Weighted cluster bounds for the Hubbard model of poly(2,5-thiazolylene ethynylene)

An infinite chain of C5HNS units is modelled by one π orbital on each of the sites A, C, D, F, G (carbon); B (imine nitrogen); E (sulfur). Each cell's bonds, with the far end's cell offset in brackets, are of eight types:
  α: F–G, with t = 3
  β: A–B, with t = 2.6
  γ: C–D, with t = 2.6
  δ: B–C, with t = 2.2
  ζ: D–F, with t = 2.2
  θ: G–A(1), with t = 2.2
  ι: A–E, with t = 1.7
  ν: D–E, with t = 1.7
Coordination numbers are 3 for A and D, and 2 for B, C, E, F and G.

  H = −Σ_bonds t T_ij + Σ_sites [(U/2) q_i² + ε q_i],

with T_ij = Σ_σ (c†_iσ c_jσ + h.c.) and q_i = n_i − Z_i. Here U = 8; ε = 0, Z = 1 on A, C, D, F and G; ε = −1.2, Z = 1 on B; ε = 0, Z = 2 on E. Energies are in eV. There are n = 8/7 electrons per site, or 8 per cell, and e is the ground-state energy per site. How well do clusters of 2 to 7 sites, and stars, bound e from below?

Bounds are rounded outwards (lower ones down, upper ones up), and levels are rounded down unless marked “about”. Unless stated otherwise, gaps and percentages come from the printed numbers.

Single bonds. Sharing each site's terms equally among its bonds writes H − μ Σ q_i, with μ = 3, as a sum of two-site operators h.
  α, 1 per cell (1 = F, 2 = G): h = −3 T_12 + 2(q_1² + q_2²) − 1.5(q_1 + q_2). Its lowest level, with two electrons, is 2 − 2√10 ≥ −4.3246.
  β, 1 per cell (1 = A, 2 = B): h = −2.6 T_12 + (4/3) q_1² + 2 q_2² − q_1 − 2.1 q_2. Its lowest level, with two electrons, is −3.8530.
  γ, 1 per cell (1 = C, 2 = D): h = −2.6 T_12 + 2 q_1² + (4/3) q_2² − 1.5 q_1 − q_2. Its lowest level, with two electrons, is −3.8061.
  δ, 1 per cell (1 = B, 2 = C): h = −2.2 T_12 + 2(q_1² + q_2²) − 2.1 q_1 − 1.5 q_2. Its lowest level, with two electrons, is −2.8487.
  ζ, 1 per cell (1 = D, 2 = F): h = −2.2 T_12 + (4/3) q_1² + 2 q_2² − q_1 − 1.5 q_2. Its lowest level, with two electrons, is −3.0511.
  θ, 1 per cell (1 = G, 2 = A): h = −2.2 T_12 + 2 q_1² + (4/3) q_2² − 1.5 q_1 − q_2. Its lowest level, with two electrons, is −3.0511.
  ι, 1 per cell (1 = A, 2 = E): h = −1.7 T_12 + (4/3) q_1² + 2 q_2² − q_1 − 1.5 q_2. Its lowest level, with three electrons, is −0.6453.
  ν, 1 per cell (1 = D, 2 = E): the same h as ι.
A cell has ⟨Σ q_i⟩ = 0, so e ≥ [−4.3246 − 3.853 − 3.8061 − 2.8487 − 3.0511 − 3.0511 − 0.6453 − 0.6453]/7 ≥ −3.1751.

Stars. Give each site its own terms and half of each of its bonds. Its neighbours then enter through a single orbital 2, with hopping ½√(Σt²).
  A: Σt² = 2.6² + 2.2² + 1.7², so h = −√3.6225 T_12 + 4 q_1², with lowest level −2.3 at N = 2.
  B: Σt² = 2.6² + 2.2², so h = −√2.9 T_12 + 4 q_1² − 1.2 q_1, with lowest level −2.0102 at N = 2.
  C: Σt² = 2.6² + 2.2², so h = −√2.9 T_12 + 4 q_1², with lowest level 2 − 0.2√390 ≥ −1.9497 at N = 2.
  D: Σt² = 2.6² + 2.2² + 1.7², so h = −√3.6225 T_12 + 4 q_1², with lowest level −2.3 at N = 2.
  E: Σt² = 2 × 1.7², so h = −√1.445 T_12 + 4 q_1², with lowest level −0.6462 at N = 2.
  F: Σt² = 3² + 2.2², so h = −√3.46 T_12 + 4 q_1², with lowest level 2 − 0.2√446 ≥ −2.2238 at N = 2.
  G: Σt² = 3² + 2.2², so h = −√3.46 T_12 + 4 q_1², with lowest level 2 − 0.2√446 ≥ −2.2238 at N = 2.
So e ≥ [−2.3000 − 2.0102 − 1.9497 − 2.3000 − 0.6462 − 2.2238 − 2.2238]/7 ≥ −1.9506.

Upper bounds come from trial states. Uncorrelated sites, filled at random so as to minimize just the on-site terms, have energy 0. A Hartree–Fock state (local spins up to 0.32, hardly any net spin) gives e ≤ −1.3259. Matrix-product states of bond dimension 16, 40 and 100 give e ≤ −1.5952, −1.5991 and −1.5992. A gap is the distance from a lower bound to −1.5992, relative to the energy 1.5992 gained over the uncorrelated sites.

Anderson's clusters. Averaging a ground state over the lattice's symmetries keeps its energy and gives equivalent terms equal means. So if a cluster operator h has the same total coefficient, for each type of term, as one cell of H − μ Σ q_i, then 7e = ⟨h⟩, which is at least the lowest level λ of h over all sectors of particle number and Sᶻ. Each bound has its own best μ, and a cluster's means refer to a mixture of the lowest states of h with the right density. Several clusters (I, II, …) may share h, and then their λ add. In equal sharing, each of them counts once for every symmetric copy that it has per cell. The table gives the lower bound on e when each total is shared equally, and when the shares are optimized. Sites are named by position, so B1 is site B of cell 1.
row | sites | shape | bonds | largest sector | equal weights | optimized | gap | seconds
(a) | D0 F0 G0; A0 B0 C0; C0 D0 E0; G0 A1 E1 | path; path; path; path | 1α 1ζ; 1β 1δ; 1γ 1ν; 1θ 1ι | 9 | −2.3238 | −2.2566 | 41% | 0.4
(b) | C0 D0 E0 F0; G0 A1 B1 E1; A0 B0 C0 D0; D0 F0 G0 A1 | star; star; path; path | 1γ 1ζ 1ν; 1β 1θ 1ι; 1β 1γ 1δ; 1α 1ζ 1θ | 36 | −2.0568 | −1.8700 | 17% | 0.7
(c) | A0 B0 C0 D0 E0; C0 D0 F0 G0 A1; F0 G0 A1 B1 E1 | 5-ring; path; tree | 1β 1γ 1δ 1ι 1ν; 1α 1γ 1ζ 1θ; 1α 1β 1θ 1ι | 100 | −1.9823 | −1.7918 | 12% | 2
(d) | A0 B0 C0 D0 E0 F0; D0 F0 G0 A1 B1 E1 | 5-ring, one dangling site; tree | 1β 1γ 1δ 1ζ 1ι 1ν; 1α 1β 1ζ 1θ 1ι | 400 | −1.8359 | −1.6870 | 5.5% | 2
(e) | G0 A1 B1 C1 D1 E1 F1; A0 B0 C0 D0 F0 G0 A1 | 5-ring, two dangling sites; path | 1β 1γ 1δ 1ζ 1θ 1ι 1ν; 1α 1β 1γ 1δ 1ζ 1θ | 1225 | −1.8585 | −1.6750 | 4.7% | 6
(f) | G0 A1 B1 C1 D1 E1 F1; B0 C0 D0 E0 F0 G0 A1 | 5-ring, two dangling sites; tree | 1β 1γ 1δ 1ζ 1θ 1ι 1ν; 1α 1γ 1δ 1ζ 1θ 1ν | 1225 | −1.9247 | −1.6715 | 4.5% | 7
With equal weights (e) and (f) each lose to some smaller cluster. Optimized, (c) with 5 sites beats every equal-weight row.

Number the sites as listed, from 1. Row (a) has bonds α 23, ζ 12 in I, β 12, δ 23 in II, γ 12, ν 23 in III and θ 12, ι 23 in IV. In its certificate, at μ = −0.63, h is the sum over rows of the coefficient times the average of the operators.
operators | equal share | mean at equal shares (uncertified) | optimized coefficient, rounded
q_i² on A, total 4:
  II: q_1² | 1/2 | 0.24 | 1.13
  IV: q_2² | 1/2 | 0.33 | 2.87
q_i² on C, total 4:
  II: q_3² | 1/2 | 0.17 | 0.98
  III: q_1² | 1/2 | 0.34 | 3.02
q_i² on D, total 4:
  I: q_1² | 1/2 | 0.15 | 0.1
  III: q_2² | 1/2 | 0.35 | 3.9
q_i² on E, total 4:
  III: q_3² | 1/2 | 0.10 | 1.66
  IV: q_3² | 1/2 | 0.11 | 2.34
q_i² on G, total 4:
  I: q_3² | 1/2 | 0.27 | 2.16
  IV: q_1² | 1/2 | 0.32 | 1.84
q_i on A, total 0.63:
  II: q_1 | 1/2 | −0.02 | −0.51
  IV: q_2 | 1/2 | 0.01 | 1.14
q_i on C, total 0.63:
  II: q_3 | 1/2 | −0.01 | −0.64
  III: q_1 | 1/2 | 0.09 | 1.27
q_i on D, total 0.63:
  I: q_1 | 1/2 | 0.01 | −0.23
  III: q_2 | 1/2 | 0.01 | 0.86
q_i on E, total 0.63:
  III: q_3 | 1/2 | −0.10 | 0.42
  IV: q_3 | 1/2 | −0.11 | 0.21
q_i on G, total 0.63:
  I: q_3 | 1/2 | 0.03 | −0.59
  IV: q_1 | 1/2 | 0.10 | 1.22
The terms that leave no choice add −3 T_23 − 2.2 T_12 + 4 q_2² + 0.63 q_2 on I; −2.6 T_12 − 2.2 T_23 + 4 q_2² − 0.57 q_2 on II; −2.6 T_12 − 1.7 T_23 on III; −2.2 T_12 − 1.7 T_23 on IV.
With 0, 1, 2, … electrons the lowest levels are about 6.45, −0.08, −4.47, −5.014, −5.010, −0.91, 6.07 on I; 7.83, 1.02, −3.31, −4.482, −4.483, −1.28, 4.39 on II; 10.59, 4.34, −0.59, −2.61, −3.225, 1.73, 9.05 on III; 11.29, 3.90, −0.77, −2.43, −3.075, 1.06, 7.07 on IV. The proved minima give e ≥ [−5.0138 − 4.4830 − 3.2253 − 3.0753]/7 ≥ −2.2568. A separate certificate, not shown, has less rounded coefficients, and its own minima over all particle numbers give −2.2566. Equal weights let ⟨q_2²⟩ in III exceed ⟨q_1²⟩ in I by 0.20, and the optimum brings both to about 0.25.

Reweighting (a) gains 0.0672, or 9.3% of its gap at equal weights. By the unrounded bounds of separate runs, reweighting only q_i² gives 75% of that gain and only q_i gives 40%.

The gap 0.6574 of (a) splits among the terms of H by the difference of their uncertified means:
term | coefficient per site | mean in the bound | in the best trial state | part of the gap
T_ij on α bonds | −3/7 | 1.4383 | 1.5230 | −0.0363
T_ij on β bonds | −13/35 | 1.4495 | 1.4007 | 0.0181
T_ij on γ bonds | −13/35 | 1.6314 | 1.4009 | 0.0856
T_ij on δ bonds | −11/35 | 1.1735 | 0.7833 | 0.1226
T_ij on ζ bonds | −11/35 | 1.1953 | 0.6160 | 0.1821
T_ij on θ bonds | −11/35 | 1.7232 | 0.6153 | 0.3482
T_ij on ι bonds | −17/70 | 0.5053 | 0.5472 | −0.0102
q_i² on B | 4/7 | 0.3328 | 0.2803 | −0.0300
q_i² on C | 4/7 | 0.2381 | 0.2648 | 0.0153
q_i² on D | 4/7 | 0.2538 | 0.2740 | 0.0115
q_i² on E | 4/7 | 0.0665 | 0.1263 | 0.0342
q_i² on F | 4/7 | 0.3456 | 0.2665 | −0.0452
q_i on B | −6/35 | 0.0023 | 0.1005 | −0.0168
Three smaller terms, not listed, make up −0.0217.

Result: −1.6715 ≤ e ≤ −1.5992 eV, a gap of 4.5%. The lower bound comes from row (f), by a separate certificate that is not shown. The best mean-field energy found, −1.3259, is too high by 0.2733 to 0.3456.